14 s and d bosons between the O(6) and SU(3) limits: the lowest L = 6 level

In the interacting boson model of a nucleus, 14 bosons occupy one s and five d states. With n_d the number of d bosons, d̃_m = (−1)^m d_(−m) and T_k = [d† × d̃] coupled to rank k,
H = −Q·Q, Q = d†s + s†d̃ − 0.4 (√7/2) T₂,
in units of the quadrupole strength. Bound E, the lowest energy with angular momentum L = 6.

After allowing for any numerical error, bounds are rounded outwards (lower ones down, upper ones up), and gaps come from the printed numbers. In the pair matrices, diagonal elements are rounded down, and the others away from zero.

Q = 0.6 Q′ + 0.4 Q″ mixes generators of O(6) and SU(3), so Q·Q = 0.6 Q′·Q′ + 0.4 Q″·Q″ − 0.42 T₂·T₂. In the labels σ of O(6) and τ of O(5), Q′·Q′ = σ(σ + 4) − τ(τ + 3), while Q″·Q″ = C/2 − 3L(L + 1)/8 with the SU(3) Casimir C = λ² + μ² + λμ + 3λ + 3μ, and T₂·T₂ = [4n_d(n_d + 5) − 4τ(τ + 3) + L(L + 1)]/14. So at L = 6, H = f − 0.6 σ(σ + 4) − 0.2 C, with f = 0.6 n_d + 0.12 n_d² + 0.48 τ(τ + 3) + 7.56, and E is at least the sum of the parts' minima. This L allows τ = 3, 4, 5, 6, 7, … with n_d = τ, τ + 2, …, and f is least at n_d = 3, τ = 3. With σ ≤ 14 and C ≤ 28·31 (at λ = 28, μ = 0), E ≥ 19.08 − 151.2 − 173.6 ≥ −305.72. The first two parts both conserve τ, and together are tridiagonal in n_d, since σ(σ + 4) = 14·18 − P†P with P = d̃·d̃ − s². At τ = 3 the diagonal is (−66.12, −72.6, −68.52, −53.88, −28.68, 7.08) and the off-diagonal −0.6·(√2420, √3744, √3780, √2720, √1140), with no eigenvalue below −125.71. Next, τ = 4 has none below −120.19, τ = 5 none below −113.53 and τ = 6 none below −105.69, nor do the remaining τ. So E ≥ −125.71 − 173.6 ≥ −299.31.

H is also a sum over 91 pairs, once one-body terms are shared among 13 partners. On the pair states (s², d²) of spin 0, (sd, d²) of spin 2 and d² of spin 4, the pair Hamiltonian, rounded so that its lowest eigenvalues can only fall, is [−0.7693, −4.4722; −4.4722, −0.757], [−2.4831, 1.4967; 1.4967, −0.077] and −0.357, with lowest eigenvalues ≥ −5.2354, −3.2004 and −0.357. So E ≥ 91·(−5.2354) ≥ −476.43. Fixing ⟨L·L⟩ = 42 gives −315.94. That optimum is no state, since its unrounded moments give ⟨|d†s − s†d̃|²⟩ ≈ −216 and ⟨T₃·T₃⟩ ≈ −36.

Squares of one-body operators can't be negative, so they can be subtracted from H first, as can any multiple of L·L − 42, which vanishes in this sector. The best choice, rounded, is O₁†·O₁ + 0.39 T₃·T₃ + 0.315 (L·L − 42), with O₁ = −0.2 d†s + 0.26 s†d̃ + 0.03 (√7/2) T₂. The pair matrices become [−0.6547, −4.2396; −4.2396, 3.8719], [−2.6534, 1.4933; 1.4933, 0.9497] and −3.1959, with lowest eigenvalues ≥ −3.1974, −3.1919 and −3.1959. So E ≥ 91·(−3.1974) ≥ −290.97. Unrounded, the bound is −290.68. Reoptimized, it falls to −291.43 without the squares of rank 2 and −291.59 without T₃·T₃, while any other one kind can be left out to these digits.

The lowest L = 6 states of the three symmetry limits, and diagonalization (433 states), give upper bounds. The relaxations' moments are uncertified.
source | bound on E | ⟨n_d⟩ | ⟨n_d²⟩ | ⟨Q·Q⟩
U(5) vibrator | ≤ −125.31 | 3.00 | 9.00 | 125.32
O(6) γ-soft rotor | ≤ −239.88 | 6.67 | 47.76 | 239.89
SU(3) rotor | ≤ −272.83 | 9.25 | 88.58 | 272.83
diagonalization | ≤ −284.09 | 7.74 | 63.21 | 284.10
with squares (40 ms) | ≥ −290.68 | 7.51 | 64.63 | 290.68
pairs and L·L (20 ms) | ≥ −315.94 | 7.10 | 99.43 | 315.94
So −290.68 ≤ E ≤ −284.09, with the lower bound from the unrounded squares, which aren't printed. Relative to the quadrupole energy 284.10, the gaps are 7.6% for the separate Casimirs, 5.4% for the tridiagonal bound, 11% for pairs with ⟨L·L⟩ fixed and 2.3% with squares.

Two lower bounds and the upper bound, for even L up to 8:
L | tridiagonal | with squares | E ≤
0 | −316.72 | −303.76 | −299.50
2 | −313.46 | −301.91 | −297.28
4 | −307.66 | −297.56 | −292.11
6 | −299.31 | −290.68 | −284.09
8 | −288.39 | −281.17 | −273.31
E(2) − E(0) lies between −2.41 and 6.48, so these bounds don't order the two.